Order of two Bloch levels at k = (1, 0) in a centred rectangular lattice with plane group c2mm

A particle in the infinite continuum has H = −∇² + V, with

V = −0.4 C₁
C₁ = cos x cos y

The coordinates are the phases bᵢ·r of the conventional cell's reciprocal basis, so ∇² = ∂x² + 1.5∂y², with energies in units of ħ²b₁²/2m. Reciprocal vectors G = (h, j) have integer entries with h + j even, and |G|² = h² + 1.5j².

At Bloch vector k = (1, 0), sector A is even under (x, y) → (x, −y), and odd under (−x, y). Sector B is even under (−x, −y) and (−x, y). Bound their lowest levels, E_A and E_B, and Δ = E_B − E_A.

Bounds and percentage ranges are rounded outwards (lower limits down, upper ones up). Percentages, and bounds on Δ for this V, come from the printed numbers.

Term by term, V ≥ v = −(0.4×1) = −0.4.

Sector A has symmetrized waves of kinetic energy 1, 5.5, 7, …, of which five are needed.

function | kinetic energy t | mean square
f₁ = sin x | 1 | 1/2
f₂ = sin 2x cos y | 5.5 | 1/4
f₃ = sin x cos 2y | 7 | 1/4
f₄ = sin 3x | 9 | 1/2
f₅ = sin 3x cos 2y | 15 | 1/4

C₁f₁ = (1/2) f₂
Vf₁ = −0.2 f₂
C₁f₂ = (1/4) f₁ + (1/4) f₃ + (1/4) f₄ + (1/4) f₅
Vf₂ = −0.1 f₁ − 0.1 f₃ − 0.1 f₄ − 0.1 f₅

So f₁ has energy θ = 1, and squared couplings (after normalization) w₂ = 0.2²/2 = 0.02. Orthogonal to f₁ and f₂, H ≥ t + v ≥ 7 − 0.4 = 6.6. So E = 0.9955 is a lower bound if the Schur complement of H − E on f₁ and f₂ is nonnegative. Each other function lowers that by at most the product of its couplings over t + v − E, which leaves 1/2 × [[a, b], [b, c]], with
a = 0.0045
c = 2.25225 − 0.005/5.6045 − 0.01/7.6045 − 0.005/13.6045 ≥ 2.24967
b = −0.1
As a > 0 and ac ≥ b², E_A ≥ 0.9955. From above, f₁ + u f₂ has energy (1 − 0.2 u + 2.75 u²)/(1 + 0.5 u²), and u = 0.044 gives E_A ≤ 0.9956.

Sector B starts at t = 1, 1.5, 5.5, …, of which four are needed.

function | t | mean square
g₁ = cos x | 1 | 1/2
g₂ = cos y | 1.5 | 1/2
g₃ = cos 2x cos y | 5.5 | 1/4
g₄ = cos x cos 2y | 7 | 1/4

C₁g₁ = (1/2) g₂ + (1/2) g₃
Vg₁ = −0.2 g₂ − 0.2 g₃
C₁g₂ = (1/2) g₁ + (1/2) g₄
Vg₂ = −0.2 g₁ − 0.2 g₄

Here θ = 1, and w₂ = 0.2² = 0.04 and w₃ = 0.2²/2 = 0.02. Keeping g₁ and g₂, with E = 0.925 below 5.5 − 0.4:
a = 0.075 − 0.02/4.175 ≥ 0.0702
c = 0.575 − 0.02/5.675 ≥ 0.5714
b = −0.2
As a > 0 and ac ≥ b², E_B ≥ 0.925. From above, g₁ + u g₂ has energy (1 − 0.4 u + 1.5 u²)/(1 + u²), and u = 0.35 gives E_B ≤ 0.930.

So far −0.0706 ≤ Δ ≤ −0.0655, which already puts B lower. Now let P project on a sector's n functions of least kinetic energy, listed above or not. Ritz's upper bound ignores the rest. Schur's lower bound keeps the couplings to them, but lowers V to −0.4 among them. Aronszajn's lowers W = V + 0.4 ≥ 0 to WP(PWP)⁻¹PW, and also bounds the second level, which Temple's inequality needs.

sector | n | Ritz (upper) | Schur | Aronszajn | Temple | (upper − best lower)/splitting | time
A | 1 | 1.0000 | 0.9951 | 0.9951 | 0.9951 | 7.0% | 2 ms
A | 3 | 0.9955583 | 0.9955549 | 0.9955550 | 0.9955517 | 0.0047% | 2 ms
A | 7 | 0.99555513 | 0.99555512 | 0.99555512 | 0.99555512 | 1.4×10⁻⁵% | 3 ms
B | 1 | 1.00 | 0.84 | 0.87 | 0.81 | 186% | 2 ms
B | 3 | 0.92595 | 0.92551 | 0.92552 | 0.92209 | 0.61% | 2 ms
B | 7 | 0.92554049 | 0.92554044 | 0.92554044 | 0.92553937 | 7.1×10⁻⁵% | 2 ms

Hence −0.07001469 ≤ Δ ≤ −0.07001463, and B is lower. Among all the levels at this k (uncertified), E_A is band 2 and E_B is band 1.

First-order perturbation theory gives Δ = 0, missing the splitting. Second order gives 1 − 0.02/4.5 ≈ 0.995555556 for A, which is provably too high, by 0.00060% to 0.00063% of |Δ|. For B it gives 1 − 0.04/0.5 − 0.02/4.5 ≈ 0.915555556, which is provably too low, by about 14% of |Δ|.

With λV in place of V, the two unrounded second-order sums predict Δ ≈ −0.08 λ².

λ | predicted | certified Δ
−1 | −0.0800 | [−0.0701, −0.0700]
0.25 | −0.00500 | [−0.00496, −0.00495]
0.5 | −0.0200 | [−0.0193, −0.0192]
1 | −0.0800 | [−0.0701, −0.0700]
2 | −0.320 | [−0.221, −0.220]
4 | −1.28 | [−0.579, −0.578]